Density-matrix bounds for HPSiPH as the orbital space grows

The model geometry is C2, with these bond lengths in Å: each Si–P 2.06; P1–H1, P2–H2 1.40. Angles: P1–Si–P2 180°, H1–P1–Si 91°. Dihedral: H1–P1–P2–H2 −92°. H(M) is the Coulomb Hamiltonian of 10 electrons in the 5 highest filled orbitals of restricted Hartree–Fock/cc-pVDZ and the first M − 5 of their MP2 natural virtual orbitals, with 18 inner orbitals (10 a, 8 b) kept full. This finite model is defined by its integrals in double precision, and its lower bounds say nothing about the continuum.

Orbitals (C2 labels; main atomic weights; outer means beyond the valence shells):
1 (b): σ(Si–P, P–H); P 3p 47%, H 1s 31%
2 (a): mixed; P 3p 55%, P 3s 23%
3 (b): σ(Si–P); P 3p 67%, Si 3p 19%
4 (a): π(Si–P); P 3p 69%, Si 3p 27%
5 (b): π(Si–P); P 3p 71%, Si 3p 24%
6 (a): π*(Si–P); Si 3p 54%, P 3p 36%
7 (b): π*(Si–P); Si 3p 61%, P 3p 33%
8 (a): σ*(Si–P); P 3p 48%, Si 3s 30%, non-valence 14%
9 (b): σ*(Si–P, P–H); P 3p 45%, Si 3p 19%, non-valence 17%
10 (a): σ*(P–H); P 3p 31%, H 1s 28%, non-valence 35%
11 (b): outer

E(M) is its lowest singlet eigenvalue, in millihartree (mEh) from the Hartree–Fock determinant Φ, at −971.5089 hartree. How tight are the lower bounds at M = 6, 7, 8, 9 and 11, and does a bound for one space hold in the next?

Energy bounds are rounded outwards (lower ones down, upper ones up), and the tabulated MP2, CCSD and CCSD(T) energies towards E. The gaps and percentages that follow come from the printed numbers, and are rounded up where marked ≤.

⟨H⟩ is linear in the one- and two-electron density matrices (the moments), so its minimum under conditions that every state obeys is a lower bound, here certified in interval arithmetic. The minimizing moments are called the optimum. With annihilators a, occupations n = a†a and their total N, ⟨B†B⟩ ≥ 0 for any linear combination B of monomials aa (D), a†a† (Q) or a†a (G). For aaa (T1) or a†aa (T2), the three-electron terms cancel in ⟨B†B + BB†⟩ ≥ 0. The moments are spin-invariant, and obey the sum rules ⟨X(N − 10)⟩ = ⟨XS_z⟩ = 0 for X = 1 or a†a.

The MP2 occupations of orbitals 6 to 11 are 0.041, 0.039, 0.025, 0.018, 0.014, 0.013. Full CI gives the trial states Ψ, which are numerically exact.
M | determinants | totally symmetric singlet functions | distinct moments | E ≤
6 | C(6,5)² = 36 | 12 | 201 | −9.4183
7 | C(7,5)² = 441 | 104 | 353 | −32.2166
8 | C(8,5)² = 3,136 | 600 | 580 | −51.015
9 | C(9,5)² = 15,876 | 2,676 | 906 | −64.333
11 | C(11,5)² = 213,444 | 30,592 | 1,957 | −88.75

Lower bounds, each with its gap over the correlation energy −E(M) and its seconds (– was not run):
M | DQ | DQG | DQG+T1 | DQG+T1+T2
6 | −9.4184 (≤ 0.0011%, 0.02) | −9.4184 (≤ 0.0011%, 0.05) | −9.4184 (≤ 0.0011%, 0.08) | −9.4184 (≤ 0.0011%, 0.3)
7 | −65.8 (104%, 0.05) | −33.968 (5.4%, 0.09) | −33.553 (4.1%, 0.2) | −32.2649 (0.15%, 1.3)
8 | −207.3 (306%, 0.09) | −56.61 (11%, 0.2) | −54.38 (6.6%, 0.5) | −51.262 (0.48%, 3.9)
9 | −641 (896%, 0.3) | −77.29 (20%, 0.5) | −70.03 (8.9%, 1.2) | −64.804 (0.73%, 12)
11 | −1631 (1738%, 2.3) | −114.8 (29%, 3.0) | −100.11 (13%, 6.8) | –
At M = 6 there are only two holes, for which Q is exact.

At M = 7 (moments are uncertified), the DQG optimum violates T2, for example on orbitals 4, 5 [π(Si–P)] and 6, 7 [π*(Si–P)]. Take B₁ = a†₄↓a₆↑a₅↑, B₂ = a†₄↓a₇↑a₄↑ and B₃ = a†₅↓a₆↑a₄↑ (braces are anticommutators).
rounded mean of | Ψ | DQG
{B₁†, B₁} = (1−n₄↓)n₅↑n₆↑ + n₄↓(1−n₅↑)(1−n₆↑) = n₄↓ − n₄↓n₅↑ − n₄↓n₆↑ + n₅↑n₆↑ | 0.01345 | 0.01799
{B₂†, B₂} = n₄↑(1−n₄↓)n₇↑ + (1−n₄↑)n₄↓(1−n₇↑) | 0.00917 | 0.00808
{B₃†, B₃} = n₄↑(1−n₅↓)n₆↑ + (1−n₄↑)n₅↓(1−n₆↑) | 0.01148 | 0.00752
{B₁†, B₂} = [(1−n₄↓) + n₄↓]a†₅↑a†₆↑a₇↑a₄↑ = a†₅↑a†₆↑a₇↑a₄↑ | −0.00991 | −0.01122
{B₁†, B₃} = −[n₆↑ + (1−n₆↑)]a†₅↑a†₅↓a₄↓a₄↑ = −a†₅↑a†₅↓a₄↓a₄↑ | −0.00988 | −0.01053
{B₂†, B₃} = −[n₄↑ + (1−n₄↑)]a†₅↓a†₇↑a₆↑a₄↓ = −a†₅↓a†₇↑a₆↑a₄↓ | 0.00697 | 0.00421
For B = B₁ + B₂ + B₃, the last column gives ⟨B†B + BB†⟩ = 0.01799 + 0.00808 + 0.00752 − 2×0.01122 − 2×0.01053 + 2×0.00421 = −0.00149, against 0.00846 in Ψ. Alone, this 3×3 block gives E ≥ −33.947, closing 1.2% of the gap.

At M = 8, the DQG optimum violates T1, for example on orbitals 4, 5 [π(Si–P)], 6, 7 [π*(Si–P)] and 8 [σ*(Si–P)]. Take B₁ = a₆↓a₆↑a₄↑, B₂ = a₈↑a₆↓a₄↑, B₃ = a₈↑a₇↑a₅↓ and B₄ = a₇↑a₆↑a₅↓, with {B₁†, B₃} = {B₂†, B₄} = 0.
rounded mean of | Ψ | DQG
{B₁†, B₁} = n₄↑n₆↑n₆↓ + (1−n₄↑)(1−n₆↑)(1−n₆↓) = 1 − n₄↑ − n₆↑ − n₆↓ + n₄↑n₆↑ + n₄↑n₆↓ + n₆↑n₆↓ | 0.0186 | 0.0151
{B₂†, B₂} = n₄↑n₆↓n₈↑ + (1−n₄↑)(1−n₆↓)(1−n₈↑) | 0.0137 | 0.0119
{B₃†, B₃} = n₅↓n₇↑n₈↑ + (1−n₅↓)(1−n₇↑)(1−n₈↑) | 0.0120 | 0.0059
{B₄†, B₄} = n₅↓n₆↑n₇↑ + (1−n₅↓)(1−n₆↑)(1−n₇↑) | 0.0067 | 0.0055
{B₁†, B₂} = −[n₄↑n₆↓ − (1−n₄↑)(1−n₆↓)]a†₆↑a₈↑ = (1 − n₄↑ − n₆↓)a†₆↑a₈↑ | 0.0032 | 0.0046
{B₁†, B₄} = [n₆↑ + (1−n₆↑)]a†₄↑a†₆↓a₇↑a₅↓ = a†₄↑a†₆↓a₇↑a₅↓ | −0.0048 | −0.0069
{B₂†, B₃} = [n₈↑ + (1−n₈↑)]a†₄↑a†₆↓a₇↑a₅↓ = a†₄↑a†₆↓a₇↑a₅↓ | −0.0048 | −0.0069
{B₃†, B₄} = −[n₅↓n₇↑ − (1−n₅↓)(1−n₇↑)]a†₈↑a₆↑ = (1 − n₅↓ − n₇↑)a†₈↑a₆↑ | 0.0022 | 0.0035
For B = B₁ − B₂ − B₃ + B₄, the last column gives ⟨B†B + BB†⟩ = 0.0151 + 0.0119 + 0.0059 + 0.0055 − 2×0.0046 − 2×0.0069 − 2×0.0069 − 2×0.0035 = −0.0054, against 0.0210 in Ψ. Alone, this 4×4 block gives E ≥ −56.58, closing 0.5% of the gap.

At M = 8, the DQG optimum violates T2, for example on orbitals 4, 5 [π(Si–P)] and 6, 7 [π*(Si–P)]. Take B₁ = a†₅↓a₇↑a₄↑, B₂ = a†₄↓a₇↑a₅↑ and B₃ = a†₇↓a₇↑a₆↑.
rounded mean of | Ψ | DQG
{B₁†, B₁} = n₄↑(1−n₅↓)n₇↑ + (1−n₄↑)n₅↓(1−n₇↑) = n₅↓ − n₄↑n₅↓ + n₄↑n₇↑ − n₅↓n₇↑ | 0.0151 | 0.0206
{B₂†, B₂} = (1−n₄↓)n₅↑n₇↑ + n₄↓(1−n₅↑)(1−n₇↑) | 0.0134 | 0.0072
{B₃†, B₃} = n₆↑n₇↑(1−n₇↓) + (1−n₆↑)(1−n₇↑)n₇↓ | 0.0093 | 0.0060
{B₁†, B₂} = −[n₇↑ + (1−n₇↑)]a†₄↑a†₄↓a₅↓a₅↑ = −a†₄↑a†₄↓a₅↓a₅↑ | −0.0098 | −0.0084
{B₁†, B₃} = [n₇↑ + (1−n₇↑)]a†₄↑a†₇↓a₆↑a₅↓ = a†₄↑a†₇↓a₆↑a₅↓ | −0.0008 | 0.0014
{B₂†, B₃} = [n₇↑ + (1−n₇↑)]a†₅↑a†₇↓a₆↑a₄↓ = a†₅↑a†₇↓a₆↑a₄↓ | −0.0048 | −0.0069
For B = B₁ + 2B₂ + 2B₃, the last column gives ⟨B†B + BB†⟩ = 0.0206 + 4×0.0072 + 4×0.0060 − 4×0.0084 + 4×0.0014 − 8×0.0069 = −0.0098, against 0.0251 in Ψ. Alone, this 3×3 block gives E ≥ −56.58, closing 0.5% of the gap.

At M = 9, the DQG optimum violates T1, for example on orbitals 1 [σ(Si–P, P–H)], 3 [σ(Si–P)], 5 [π(Si–P)] and 9 [σ*(Si–P, P–H)]. Take B₁ = a₉↑a₅↑a₁↑ and B₂ = a₉↑a₃↑a₁↑.
rounded mean of | Ψ | DQG
{B₁†, B₁} = n₁↑n₅↑n₉↑ + (1−n₁↑)(1−n₅↑)(1−n₉↑) = 1 − n₁↑ − n₅↑ − n₉↑ + n₁↑n₅↑ + n₁↑n₉↑ + n₅↑n₉↑ | 0.0056 | 0.0057
{B₂†, B₂} = n₁↑n₃↑n₉↑ + (1−n₁↑)(1−n₃↑)(1−n₉↑) | 0.0024 | −0.0001
{B₁†, B₂} = [n₁↑n₉↑ − (1−n₁↑)(1−n₉↑)]a†₅↑a₃↑ = −(1 − n₁↑ − n₉↑)a†₅↑a₃↑ | −0.0013 | −0.0028
The last column's −0.0001 for B₂ is already impossible, and the cross term makes it worse. For B = B₁ + 2B₂, ⟨B†B + BB†⟩ = 0.0057 − 4×0.0001 − 4×0.0028 = −0.0059, against 0.0100 in Ψ. Alone, this 2×2 block gives E ≥ −77.26, closing 0.2% of the gap.

The best bounds enclose the fall in E at each step. The last two columns name the first trial state that lies below the smaller space's lower bound.
step | at least | at most | undercuts DQG | undercuts DQ
6 → 7 | −9.4184 − (−32.2166) = 22.7982 | −9.4183 − (−32.2649) = 22.8466 | M = 7 | M = 7
7 → 8 | −32.2649 − (−51.015) = 18.7501 | −32.2166 − (−51.262) = 19.0454 | M = 8 | M = 11
8 → 9 | −51.262 − (−64.333) = 13.071 | −51.015 − (−64.804) = 13.789 | M = 9 | none here
9 → 11 | −64.804 − (−88.75) = 23.946 | −64.333 − (−100.11) = 35.777 | M = 11 | none here
So a bound does not carry over: the best one for M = 6, 7, 8 or 9 is provably false in the next space.

Floating-point approximations, and the side of E(M) on which the bounds put them:
M | MP2 | CCSD | CCSD(T)
6 | −6.4 above | −9.4184 undecided | −9.4184 undecided
7 | −21.1 above | −31.41 above | −31.96 above
8 | −36.4 above | −49.79 above | −50.73 above
9 | −47.5 above | −63.03 above | −63.93 above
11 | −67.4 above | −87.14 above | −88.22 above
With all 41 virtual orbitals, MP2 gives −175.4.